Casimir inequalities for a spin-(1, ½, 1) Heisenberg strip with three sites, two pentagons and two hexagons per cell

Each cell n ∈ ℤ has spins aₙ, bₙ and cₙ of lengths 1, ½ and 1 (ħ = 1), and

H = Σₙ [aₙ·cₙ + aₙ·bₙ₊₁ + bₙ·cₙ₊₁ + bₙ·bₙ₊₁ + cₙ·aₙ₊₂].

Bound the ground-state energy per cell, e, in exact rationals by adding angular momenta.

Bounds are rounded outwards (lower ones down, upper ones up), but a fraction's decimal after ≈ is rounded to the nearest. The gap and percentages come from the printed bounds.

Averaged over n, let x = ⟨aₙ·cₙ⟩, y = ⟨aₙ·bₙ₊₁ + bₙ·cₙ₊₁⟩/2, z = ⟨bₙ·bₙ₊₁⟩ and u = ⟨cₙ·aₙ₊₂⟩, so that e = x + 2y + z + u. A block here is two groups of spins, with one coupling inside each and one between them. The pairs in a group of total length A add up to [A(A + 1) − Σs(s + 1)]/2, and groups of lengths A ≥ B have a scalar product in [−B(A + 1), AB]. A block's lowest level, averaged over its images under the lattice's symmetries, is a linear inequality on the means, and a linear program combines these.

Single bonds give x ≥ −2, y ≥ −1, z ≥ −3/4 and u ≥ −2, so e ≥ −2 − 2 − 3/4 − 2 = −27/4 = −6.75.

Blocks of three spins:
- c₁·(a₁ + a₃) ≥ −1×(2 + 1), so x + u ≥ −3 (the last optimum had −4).
- b₂·(a₁ + c₃) ≥ −½×(2 + 1), so y ≥ −3/4 (was −1).
- b₂·(b₁ + b₃) ≥ −½×(1 + 1), so z ≥ −1/2 (was −3/4).
Then e = (x + u) + 2y + z ≥ −3 − 3/2 − 1/2 = −5. An optimal point is x = −5/4, y = −3/4, z = −1/2, u = −7/4.

Blocks of four spins:
- c₂·(b₁ + a₂ + a₄) ≥ −1×(5/2 + 1), so x + y + u ≥ −7/2 (was −15/4).
- b₂·(a₁ + b₁ + b₃) ≥ −½×(2 + 1), so y + 2z ≥ −3/2 (was −7/4).
- b₂·(a₁ + b₁ + c₃) ≥ −½×(5/2 + 1), so 2y + z ≥ −7/4 (was −2).
Then e = (x + y + u) + (1/3)(y + 2z) + (1/3)(2y + z) ≥ −7/2 − 1/2 − 7/12 = −55/12 ≈ −4.5833. An optimal point is x = −1, y = −2/3, z = −5/12, u = −11/6.

Blocks of five spins:
- b₂·(a₁ + b₁ + b₃ + c₃) ≥ −½×(3 + 1), so y + z ≥ −1 (was −13/12).
Then e = (x + y + u) + (y + z) ≥ −7/2 − 1 = −9/2 = −4.5. An optimal point is x = −2, y = −1/2, z = −1/2, u = −1. Such blocks of six gain nothing in x, y, z and u alone.

Bring in the uncoupled p = ⟨bₙ·aₙ₊₁ + cₙ·bₙ₊₁⟩/2, q = ⟨aₙ·aₙ₊₂ + cₙ·cₙ₊₂⟩/2 and r = ⟨bₙ·aₙ₊₃ + cₙ·bₙ₊₃⟩/2, which must cancel in the end:
- With b₁ + a₂ + a₄ of length ½, 3/2 or 5/2, 5 c₂·(b₁ + a₂ + a₄) + 2 (b₁·a₂ + b₁·a₄ + a₂·a₄) is at least −5 − 4 = −9, −25/2 − 1 = −27/2 or −35/2 + 4 = −27/2, so 5x + 5y + 5u + 2p + 2q + 2r ≥ −27/2.
- With a₁ + b₂ of length ½ or 3/2, −3 a₃·(a₁ + b₂) + 2 a₁·b₂ is at least −3/2 − 2 = −7/2 or −9/2 + 1 = −7/2, so 2y − 3p − 3q ≥ −7/2.
- b₁·a₄ ≤ ½×1, so r ≤ 1/2.
Then e = (1/5)(5x + 5y + 5u + 2p + 2q + 2r) + (7/15)(y + z) + (4/15)(y + 2z) + (2/15)(2y − 3p − 3q) − (2/5)r ≥ −27/10 − 7/15 − 2/5 − 7/15 − 1/5 = −127/30 ≈ −4.2333. An optimal point is x = −8/5, y = −1/2, z = −1/2, u = −17/15, p = 1/10, q = 11/15, r = 1/2.

All two-group blocks of up to six among nine consecutive spins (ordered a₁, b₁, c₁, a₂, …), with 16 unknowns, give e ≥ −4.0870 from 13 inequalities, a separate certificate that is not printed. The uncoupled p, q and r were picked with hindsight, by trying subsets of the means in this program's certificate.

From above, take products of blocks in which two groups at full length are coupled to their least total spin. The projection theorem gives the moments, and a bond between blocks has their product. Periods of 1, 2 and 3 cells were searched.
- Single spins, repeated every two cells: point a₁, b₁, c₂ up and c₁, a₂, b₂ down. Then x = −1, y = (−2×1/2 + 2×1/2)/4 = 0, z = −1/4 and u = −1, so e ≤ −9/4 = −2.25.
- Pairs, repeated every two cells: couple b₁ with b₂ to a singlet, so that ⟨b₁·b₂⟩ = −3/4; couple a₂ with c₂ to a singlet, so that ⟨a₂·c₂⟩ = −2; point a₁ up and c₁ down. Then x = (−1 − 2)/2 = −3/2, y = 0, z = (−3/4 + 0)/2 = −3/8 and u = (−1 + 0)/2 = −1/2, so e ≤ −19/8 = −2.375.
- Up to five spins, repeated every three cells: couple b₁ + a₂ + a₄ (spin 5/2) with c₂ + b₃ (spin 3/2) to total spin 1, pointing up, so that, for example, ⟨b₁·b₃⟩ = −7/20, ⟨a₂·c₂⟩ = −7/5, ⟨b₁·c₂⟩ = −7/10, ⟨bᶻ₁⟩ = 7/20, ⟨aᶻ₂⟩ = 7/10, ⟨cᶻ₂⟩ = −1/2 and ⟨bᶻ₃⟩ = −1/4; couple c₁ + c₃ (spin 2) with b₂ + a₃ (spin 3/2) to total spin ½, pointing down, so that, for example, ⟨c₁·b₂⟩ = −3/4, ⟨c₁·a₃⟩ = −3/2, ⟨cᶻ₁⟩ = −1/2, ⟨bᶻ₂⟩ = 1/6 and ⟨aᶻ₃⟩ = 1/3. Then x = (−7/20 − 7/5 − 3/2)/3 = −13/12, y = (2×7/60 − 2×7/10 − 3/4 + 1/8)/6 = −43/144, z = (7/120 − 1/24 − 7/80)/3 = −17/720 and u = (−3/2 − 7/5 − 7/20)/3 = −13/12, so e ≤ −223/80 = −2.7875.

Numerically, weighted clusters of 9 spins certify e ≥ −4.432 (0.4 s for the best cluster tried), and a matrix-product state of bond dimension 32 certifies e ≤ −3.530 (3 s). The gap between the rational bounds −4.0870 (from all two-group blocks) and −223/80 is 1.30, about 37% of |e| ≈ 3.530.

The matrix-product state has x = −1.189, y = −0.408, z = −0.290, u = −1.235, p = 0.088, q = 0.480 and r = 0.309 (uncertified). Its excess over −127/30, which includes its own error, is the sum of each inequality's slack times its multiplier:

inequality | slack | multiplier | product
5x + 5y + 5u + 2p + 2q + 2r ≥ −27/2 | 1.094 | 1/5 | 0.219
y + z ≥ −1 | 0.302 | 7/15 | 0.141
y + 2z ≥ −3/2 | 0.512 | 4/15 | 0.137
2y − 3p − 3q ≥ −7/2 | 0.980 | 2/15 | 0.131
r ≤ 1/2 | 0.191 | 2/5 | 0.076

These products, from the rounded means, add up to 0.704.

With coupling J on the u bonds, e = x + 2y + z + Ju. Keep to coupled pairs. Other blocks then matter too:
- a₁·(c₁ + b₂) ≥ −1×(3/2 + 1), so x + y ≥ −5/2.
- c₂·(b₁ + a₄) ≥ −1×(3/2 + 1), so y + u ≥ −5/2.

J | optimal x, y, z, u | e ≥
0 to 1 | −2, −1/2, −1/2, −1 | −7/2 − J
1 to 4 | −1, −1/2, −1/2, −2 | −5/2 − 2J